Certifying the spin gap of borole in the Pariser–Parr–Pople model

The molecule is C₄H₅B, with the SMILES B1C=CC=C1. Its five heavy atoms, numbered in that order, have one π orbital each, and the five bonds are 1–2–3–4–5 and 1–5. The Hamiltonian is H = −t Σ hᵢⱼ + Σ εᵢnᵢ + U Σ nᵢ↑nᵢ↓ + Σ Vᵢⱼ(nᵢ − zᵢ)(nⱼ − zⱼ), where hᵢⱼ = Σσ (c†ᵢσ cⱼσ + h.c.) hops along a bond. Here t = 2.4 eV and U = 11.13 eV. The site energy εᵢ is 9 eV on boron 1, and 0 elsewhere. The core charge zᵢ is 0 on atom 1, and 1 elsewhere. The geometry is idealized as flat, with bonds of 1.4 Å and regular rings. The last sum has each pair of atoms once. At r Å apart, Vᵢⱼ is the Mataga–Nishimoto form U/(1 + Ur/14.4) rounded to 0.01 eV, which at the shortest distances gives 5.35 eV at 1.40 Å and 4.05 eV at 2.265 Å.

For four π electrons in this finite lattice model, E(S) is the lowest energy with total spin S. Which spin lies lowest, and by how much?

Bounds are rounded outwards (lower ones down, upper ones up). Gaps and percentages come from the rounded numbers.

The Hückel levels are −4.156, −1.483, 0.572, 3.883 and 10.184 eV, so four free electrons close a shell below a gap of 2.055 eV. Atom by atom, the frontier orbitals are (0, 0.60, 0.37, −0.37, −0.60) at −1.483 eV and (0.30, 0.52, −0.42, −0.42, 0.52) at 0.572 eV.

S | multiplets | free electrons | E(S) ≤ (numerical eigenvector)
0 | 50 | −11.28 | −7.668
1 | 45 | −9.22 | −7.268
2 | 5 | −1.18 | −2.196

The trial states suggest Δ = E(1) − E(0) ≈ 0.400 eV, but a positive lower bound on Δ needs a lower bound on E(1) above −7.668 eV. We minimize ⟨H⟩ over moments for which ⟨A†B⟩ is a positive semidefinite matrix, and verify the dual solution in interval arithmetic. The sector enters as ⟨A†Z⟩ = 0 for Z = Σnᵢ − 4 and the total Sᶻ − S and S⁺, which annihilate a multiplet's top state. Operators that lead to an impossible sector are set to annihilate the state. Moments are averaged over the symmetry (2↔5, 3↔4). Rung 0 draws A and B from 1, cᵢσ, nᵢ, nᵢ↑nᵢ↓, cᵢ↑cᵢ↓ and the spins Sᵢ, and each later rung adds a family, all together with adjoints, spin-rotated images and i ↔ j.

rung | added | moments | seconds | E(0) ≥ | E(1) ≥ | Δ ≥ | Δ ≤
0 | – | 46 and 81 | 0.1 | −11.648 | −10.676 | −3.008 | 4.380
1 | nᵢ↓cᵢ↑ on the 5 atoms | 62 and 113 | 0.1 | −9.292 | −8.303 | −0.635 | 2.024
2 | c†c and cc on all 10 pairs (the D, Q and G conditions) | 144 and 319 | 0.8 | −7.719 | −7.270 | 0.398 | 0.451
3 | Sᶻᵢcⱼ↑ + S⁻ᵢcⱼ↓ on the 5 bonds | 178 and 387 | 1 | −7.719 | −7.270 | 0.398 | 0.451
4 | nᵢcⱼ↑ on the 5 bonds | 237 and 510 | 1.5 | −7.714 | −7.270 | 0.398 | 0.446
5 | c†ⱼ↓cᵢ↑cᵢ↓ on the 5 bonds | 316 and 668 | 2.4 | −7.698 | −7.270 | 0.398 | 0.430
6 | Sᶻᵢcₖ↑ + S⁻ᵢcₖ↓ on the 5 pairs i, k two bonds apart | 375 and 832 | 4.0 | −7.687 | −7.270 | 0.398 | 0.419
7 | the spin-½ parts of c†cc, one factor per atom, on the 5 connected triples | 534 and 1275 | 16 | −7.670 | −7.269 | 0.399 | 0.402

Rung 2 is the first to prove Δ > 0, and the last bracket is 0.75% as wide as the expected gap. For the other spins, a certified diagonalization gives E(2) ≥ −2.197 eV. So the ground state is a singlet, and these bounds put every other spin at least 0.399 eV higher. Here the sectors are small enough for verified Cholesky factorizations of H − E. With the numerical eigenvectors they give −7.6686 ≤ E(0) ≤ −7.6685 eV and −7.2686 ≤ E(1) ≤ −7.2685 eV, so 0.3999 ≤ Δ ≤ 0.4001 eV. The differences of each rung's two lower bounds, 0.989, 0.449, 0.449, 0.444, 0.428, 0.417 and 0.401 eV from rung 1 on, are only estimates. At rung 7, a rotation-invariant mixture with only ⟨S²⟩ ≥ 2 has 534 moments and gives E(1) ≥ −7.282 eV, a loss of 0.013 eV. Keeping Sᶻ = 1 but dropping the condition on S⁺ gives −7.269 eV, with no loss at these digits.

Some uncertified moments at rung 7, beside the symmetry-averaged trial states', are:

moment | S = 0, optimum | S = 0, trial | S = 1, optimum | S = 1, trial
⟨Sᶻ₁⟩ | 0.000 | 0.000 | 0.145 | 0.145
⟨Sᶻ₂⟩ | 0.000 | 0.000 | 0.280 | 0.280
⟨Sᶻ₃⟩ | 0.000 | 0.000 | 0.147 | 0.147
⟨h₁₂⟩ | 0.579 | 0.579 | 0.813 | 0.813
⟨h₂₃⟩ | 1.422 | 1.423 | 0.902 | 0.902
⟨h₃₄⟩ | 0.574 | 0.574 | 1.222 | 1.222
electrons per orbital at −4.156 | 1.862 | 1.862 | 1.892 | 1.892
electrons per orbital at −1.483 | 1.613 | 1.613 | 1.011 | 1.011
electrons per orbital at 0.572 | 0.382 | 0.382 | 0.906 | 0.906
electrons per orbital at 3.883 | 0.112 | 0.112 | 0.085 | 0.085